Casimir bounds for Fe₁₂ as a 12-site fragment of the triangular lattice

All 12 sites are Fe³⁺ (s = 5/2). H = Σ J Sᵢ·Sⱼ over 19 bonds (model values, cm⁻¹):
J = 30 on 1–2, 2–5, 2–6, 3–6, 4–8, 5–9, 6–7, 6–9, 6–10, 7–8, 8–11, 9–12
J = 20 on 1–3, 2–3, 3–7, 5–6, 7–10, 9–10, 10–12
Bound E₀, the lowest of its 2.2×10⁹ energies, by splitting H into solvable pieces.

Bounds, including those in the coupled state's steps, are rounded outwards (lower ones down, upper ones up). Gaps, the slack and its shares come from the printed numbers.

If H is a sum of pieces, E₀ is at least the sum of their lowest eigenvalues. S(A) sums the spins on the sites A, so S(A)² = Σ s(s+1) + 2Σ Sᵢ·Sⱼ. Two such spins of sizes a and b, coupled to c (written a ⊗ b → c), have S(A)·S(B) = [c(c+1) − a(a+1) − b(b+1)]/2. Images are under the 4 symmetries generated by (1 12)(2 9)(3 10) and (4 11).

Minimizing each bond, E₀ ≥ −12×30×(5/2)×(5/2 + 1) − 7×20×(5/2)×(5/2 + 1) = −4375. That would need S₆·S(2,3,5,7,9,10) = −6×8.75 = −52.5, below its minimum −40.

A star is a site with some of its neighbours. A linear program shares the couplings among stars:
  10 S₆·S(2,3,5,7,10) ≥ −10×(5/2)×(25/2 + 1) = −337.5; likewise S₆·S(3,5,7,9,10)
  20 S₂·S(1,3,5,6) ≥ −20×(5/2)×(10 + 1) = −550; likewise S₉·S(5,6,10,12)
  10 S₃·S(1,6,7) ≥ −10×(5/2)×(15/2 + 1) = −212.5; likewise S₁₀·S(6,7,12)
  10 S₇·S(3,6,10) ≥ −10×(5/2)×(15/2 + 1) = −212.5
  30 S₈·S(4,7,11) ≥ −30×(5/2)×(15/2 + 1) = −637.5
  10 S₁·S(2,3) ≥ −10×(5/2)×(5 + 1) = −150; likewise S₁₂·S(9,10)
  10 S₅·S(2,9) ≥ −10×(5/2)×(5 + 1) = −150
Pairs in several pieces get their full J: 20 + 10 = 30 on 1–2, 2–5, 2–6; 2×10 = 20 on 1–3, 3–7, 5–6; 3×10 = 30 on 3–6, 6–7 (and pairs equivalent by symmetry). So E₀ ≥ −2×337.5 − 2×550 − 2×212.5 − 212.5 − 637.5 − 2×150 − 150 = −3500. No weights do better: ⟨Sᵢ·Sⱼ⟩ = −7.5 on 1–2, 1–3, 2–5, 4–8, 5–9, 6–7, 8–11, 9–12, 10–12; −6.25 on 2–3, 2–6, 5–6, 6–9, 7–8, 9–10; −6.875 on 3–6, 3–7, 6–10, 7–10 obeys all such inequalities at this energy. But it makes S(1,2,3)² = 26.25 + 2×(−2×7.5 − 6.25) = −16.25, below its minimum 0.75.

Adding triangles:
  10 S₆·S(2,3,9,10) ≥ −10×(5/2)×(10 + 1) = −275
  10 S₂·S(1,5,6) ≥ −10×(5/2)×(15/2 + 1) = −212.5; likewise S₉·S(5,6,12)
  30 S₈·S(4,7,11) ≥ −30×(5/2)×(15/2 + 1) = −637.5
  10 S(1,2,3)² ≥ 10×(1/2)×(3/2) = 7.5; likewise S(9,10,12)²
  5 S(2,5,6)² ≥ 5×(1/2)×(3/2) = 3.75; likewise S(5,6,9)²
  5 S₃·S(6,7) ≥ −5×(5/2)×(5 + 1) = −75; likewise S₁₀·S(6,7)
  7.5 S(3,6,7)² ≥ 7.5×(1/2)×(3/2) = 5.625; likewise S(6,7,10)²
  10 S₅·S(2,9) ≥ −10×(5/2)×(5 + 1) = −150
Pairs in several pieces get their full J: 20 + 10 = 30 on 1–2; 3×10 = 30 on 2–5, 2–6; 15 + 10 + 5 = 30 on 3–6; 15 + 5 = 20 on 3–7; 2×10 = 20 on 5–6; 2×15 = 30 on 6–7 (and pairs equivalent by symmetry). Subtract the squares' s(s+1) terms, 135×8.75 = 1181.25. So E₀ ≥ −275 − 2×212.5 − 637.5 + 2×7.5 + 2×3.75 − 2×75 + 2×5.625 − 150 − 1181.25 = −2785. Bicliques such as S(1,6)·S(2,3) gain nothing.

Any state's mean energy bounds E₀ from above. A collinear state with 2, 3, 8, 9, 10 down frustrates 2–3, 5–6, 6–7, 9–10 and gives −11×187.5 − 4×125 + 3×125 + 187.5 = −2000. In a coupled state Sᵢ acts as gᵢS(A) (projection theorem), with g = 1 at first. Joining A to B adds the energy K times the product S(A)·S(B), where K = Σ J gᵢgⱼ over the bonds between them:
  Align S(1,5,6) to 15/2: g = 1/3, inner bonds 20×6.25 = 125.
  Align S(3,10) to 5: g = 1/2.
  Align S(4,7,11) to 15/2: g = 1/3.
  S(1,5,6) with S₂, 15/2 ⊗ 5/2 → 5: product (30 − 63.75 − 8.75)/2 = −21.25, K = 3×30×(1/3) = 30, energy −637.5; g scales by (63.75 − 21.25)/30 = 17/12 and −5/12.
  S(1,2,5,6) with S₁₂, 5 ⊗ 5/2 → 15/2: product (63.75 − 30 − 8.75)/2 = 12.5, K = 0, energy 0; g scales by (30 + 12.5)/63.75 = 2/3 and 1/3.
  S(4,7,11) with S₈, 15/2 ⊗ 5/2 → 5: product (30 − 63.75 − 8.75)/2 = −21.25, K = 3×30×(1/3) = 30, energy −637.5; g scales by (63.75 − 21.25)/30 = 17/12 and −5/12.
  S(1,2,5,6,12) with S₉, 15/2 ⊗ 5/2 → 5: product (30 − 63.75 − 8.75)/2 = −21.25, K = 2×30×(17/54) + 30×(1/3) = 260/9, energy −5525/9; g scales by (63.75 − 21.25)/30 = 17/12 and −5/12.
  S(1,2,5,6,9,12) with S(4,7,8,11), 5 ⊗ 5 → 9: product (90 − 30 − 30)/2 = 15, K = 30×(289/648)×(17/36) < 6.3182, energy < 94.78; g scales by 1/2 and 1/2.
  S(1,2,4…9,11,12) with S(3,10), 9 ⊗ 5 → 4: product (20 − 90 − 30)/2 = −50, K = 20×(289/1296)×(1/2) + 20×(−85/432)×(1/2) + 2×30×(289/1296)×(1/2) + 3×20×(17/72)×(1/2) + 20×(−5/24)×(1/2) = 7745/648, energy < −597.60.
So E₀ ≤ 125 − 2×637.5 − 5525/9 + 94.78 − 597.60 < −2266.7, with S = 4.

method | certified E₀ | relative gap to −2345.8
19 bonds | ≥ −4375.0 | 87%
+ 122 stars | ≥ −3500.0 | 49%
+ 8 triangles | ≥ −2785.0 | 19%
+ 8 bicliques | ≥ −2785.0 | 19%
+ mixtures of S(A)², S(B)², S(A)·S(B) on pairs, ≤ 6 connected sites, stars or bicliques (0.5 s) | ≥ −2459.1 | 4.8%
SDP, ⟨O†O⟩ ≥ 0 for O linear in the spins (35 moments, <0.1 s) | ≥ −2861.9 | 22%
SDP, O quadratic (930 moments, 1 s) | ≥ −2360.2 | 0.61%
collinear | ≤ −2000.0 | 15%
coupled | ≤ −2266.7 | 3.4%
matrix-product state (80 multiplets kept, S = 3, 5 s) | ≤ −2345.8 | 0

Uncertified ⟨Sᵢ·Sⱼ⟩, averaged over images, in the matrix-product state (coupled state in brackets): −6.63 (−7.08) on 1–2, −6.05 (−5.74) on 1–3, 3.35 (5.06) on 2–3, −7.13 (−6.89) on 2–5, −6.18 (−6.89) on 2–6, −5.49 (−5.57) on 3–6, −4.64 (−5.90) on 3–7, −7.16 (−7.08) on 4–8, 5.19 (6.25) on 5–6, 0.07 (3.16) on 6–7, −6.74 (−7.08) on 7–8. The last split's slack, −2345.8 + 2785 = 439.2, divides among its pieces by how far their means in that state (from unrounded correlations) exceed their minima:
piece | mean | minimum | share with images
10 S(1,2,3)² | 76 | 7.5 | 31%
5 S(2,5,6)² | 50 | 3.75 | 21%
7.5 S(3,6,7)² | 46 | 5.625 | 18%
5 S₃·S(6,7) | −51 | −75 | 11%
10 S₆·S(2,3,9,10) | −233 | −275 | 10%
10 S₂·S(1,5,6) | −199 | −212.5 | 6%
10 S₅·S(2,9) | −142.7 | −150 | 2%
30 S₈·S(4,7,11) | −631.9 | −637.5 | 1%